Lower bounds from smaller clusters, for charges (−1, −1, +5, −1, −2) of masses (5, 5, 1.5, 1, 1) in a plane

Five point charges move in a continuous plane, with H = Σ pᵢ²/2mᵢ + Σᵢ<ⱼ qᵢqⱼ/rᵢⱼ and ħ = 1. Particles 1 to 5 have charges −1, −1, +5, −1, −2 and masses 5, 5, 1.5, 1, 1. E is the bottom of the spectrum, at zero total momentum, with identical particles symmetric in space. Labels such as 13 name groups of particles. Bound E by splitting H.

Bounds are rounded outwards (lower ones down, upper ones up). Gaps, and percentages of them, come from the printed numbers.

If H is split into pieces, E is at least the sum of their ground energies. An attraction −g/r with kinetic energy νk²/2, where the momentum k is conjugate to the separation, has the ground energy −2g²/ν. An isolated pair has ν = 1/mᵢ + 1/mⱼ:
attracting pairs | g | ν | energy alone
13, 23 | 5 | 13/15 | −57.69
34 | 5 | 5/3 | −30
35 | 10 | 5/3 | −120

Drop the repulsions (12, 14, 15, 24, 25, 45) and divide each particle's kinetic energy equally among its attractions. Rounded down, the pairs get ν₁₃ = ν₂₃ = 11/30; ν₃₄ = ν₃₅ = 7/6, so E ≥ −2[2 × 25/(11/30) + 25/(7/6) + 100/(7/6)] ≥ −487.02. Better, particle 3 gives 0.48 to 13, 0.47 to 23 and 0.05 to 35. Then ν₁₃ = 0.52; ν₂₃ = 0.5133; ν₃₄ = 1; ν₃₅ = 31/30, and E ≥ −2[25/0.52 + 25/0.5133 + 25/1 + 100/(31/30)] ≥ −437.12.

At zero total momentum p₁ can be eliminated, and any combination Σcₙpₙ with cⱼ − cᵢ = 1 (and c₁ = 0) is conjugate to the separation of i and j. A semidefinite program picks
k₁₃ = 0.558p₂ + p₃ + 0.532p₄ + 0.674p₅, ν₁₃ = 0.641
k₂₃ = −0.558p₂ + 0.442p₃ − 0.026p₄ + 0.116p₅, ν₂₃ = 0.641
k₃₄ = −0.115p₃ + 0.885p₄ − 0.032p₅, ν₃₄ = 1.297
k₃₅ = −0.232p₃ + 0.007p₄ + 0.768p₅, ν₃₅ = 1.52
To three decimals, Σνk² is 0.399p₂² + 0.865p₃² + 1.198p₄² + 1.198p₅² + 0.399p₂·p₃ + 0.399p₂·p₄ + 0.399p₂·p₅ + 0.398p₃·p₄ + 0.398p₃·p₅ + 0.399p₄·p₅, and twice the kinetic energy is 0.4p₂² + 0.867p₃² + 1.2p₄² + 1.2p₅² + 0.4p₂·p₃ + 0.4p₂·p₄ + 0.4p₂·p₅ + 0.4p₃·p₄ + 0.4p₃·p₅ + 0.4p₄·p₅. Unrounded, the latter minus the former is positive semidefinite. So E ≥ −2[2 × 25/0.641 + 25/1.297 + 100/1.52] ≥ −326.14.

A triple can also keep part of a repulsion. Each takes a positive part of the kinetic form, which fixes its three ν (rounded here, with their shares of the isolated values; the rest of each is spent in triples that lack that pair). Its energy is at least inf (hφ)/φ for its Hamiltonian h and any φ > 0 (Barta). Here log φ is a polynomial of 255 terms in compactified distances, and Bernstein expansions verify the infimum. With optimized shares:
123: potential −2.25/r₁₃ − 2.25/r₂₃ + 1/r₁₂, with ν₁₃ = 0.3874 (45%), ν₂₃ = 0.3874 (45%), ν₁₂ = 0.1140 (29%). Its pair 13 alone would have −26.14, and the triple is above −44.921.
134 (and likewise 234): potential −0.55/r₁₃ − 1.325/r₃₄ + 1/r₁₄, with ν₁₃ = 0.08204 (9.5%), ν₃₄ = 0.39771 (24%), ν₁₄ = 0.21490 (18%). Its pair 34 alone would have −8.829, and the triple is above −8.948.
135 (and likewise 235): potential −2.2/r₁₃ − 4.2/r₃₅ + 2/r₁₅, with ν₁₃ = 0.3171 (37%), ν₃₅ = 0.6851 (41%), ν₁₅ = 0.3418 (28%). Its pair 35 alone would have −51.50, and the triple is above −58.721.
345: potential −2.35/r₃₄ − 1.6/r₃₅ + 2/r₄₅, with ν₃₄ = 0.6059 (36%), ν₃₅ = 0.2651 (16%), ν₄₅ = 0.4962 (25%). Its pair 35 alone would have −19.31, and the triple is above −21.409.
So E ≥ −44.921 − 2 × 8.948 − 2 × 58.721 − 21.409 ≥ −201.67.

From above, 300 correlated Gaussians give E ≤ −191.31, in ball arithmetic. Relative to that energy:
pieces | E ≥ | gap | seconds
pairs, equal shares | −487.02 | 155% | –
pairs, tuned shares | −437.12 | 128% | –
pairs, mixed momenta | −326.14 | 70% | 0.03
triples | −201.67 | 5.4% | 170
Thus −201.67 ≤ E ≤ −191.31, from the row for triples. Triples close 92% of the gap that pairs leave.

The rest is uncertified. The triples' own trial energies add up to −199.80, so up to about 18% of their gap comes from bounding them, and the rest from the splitting. With the repulsions dropped, the best triples would give about −318. In the Gaussian state the repulsion is 15.7 (12), 10.4 (14, 24), 53.6 (15, 25) and 9.86 (45), or 66% of the pairs' gap of 134.83. Each triple's mean in that state exceeds its bound. The last column is the loss, relative to |E|, of the best splitting without that triple and its copies.
triple | mean | excess, over all copies | loss without it
123 | −43.119 | 1.802 | 9.6%
134 (×2) | −7.995 | 1.906 | 7.7%
135 (×2) | −56.083 | 5.276 | 32%
345 | −20.043 | 1.366 | 6.8%

The relaxations' optimal ⟨1/r⟩, beside the Gaussian state's:
pairs | coupling | pairs' optimum | triples' optimum | Gaussians
12 | +1 | dropped | 15 | 15.7
13, 23 | −5 | 31.2 | 23 | 22.6
14, 24 | +1 | dropped | 5.4 | 5.20
15, 25 | +2 | dropped | 12 | 13.4
34 | −5 | 15.4 | 7.7 | 5.92
35 | −10 | 26.3 | 21 | 21.6
45 | +2 | dropped | 5.0 | 4.93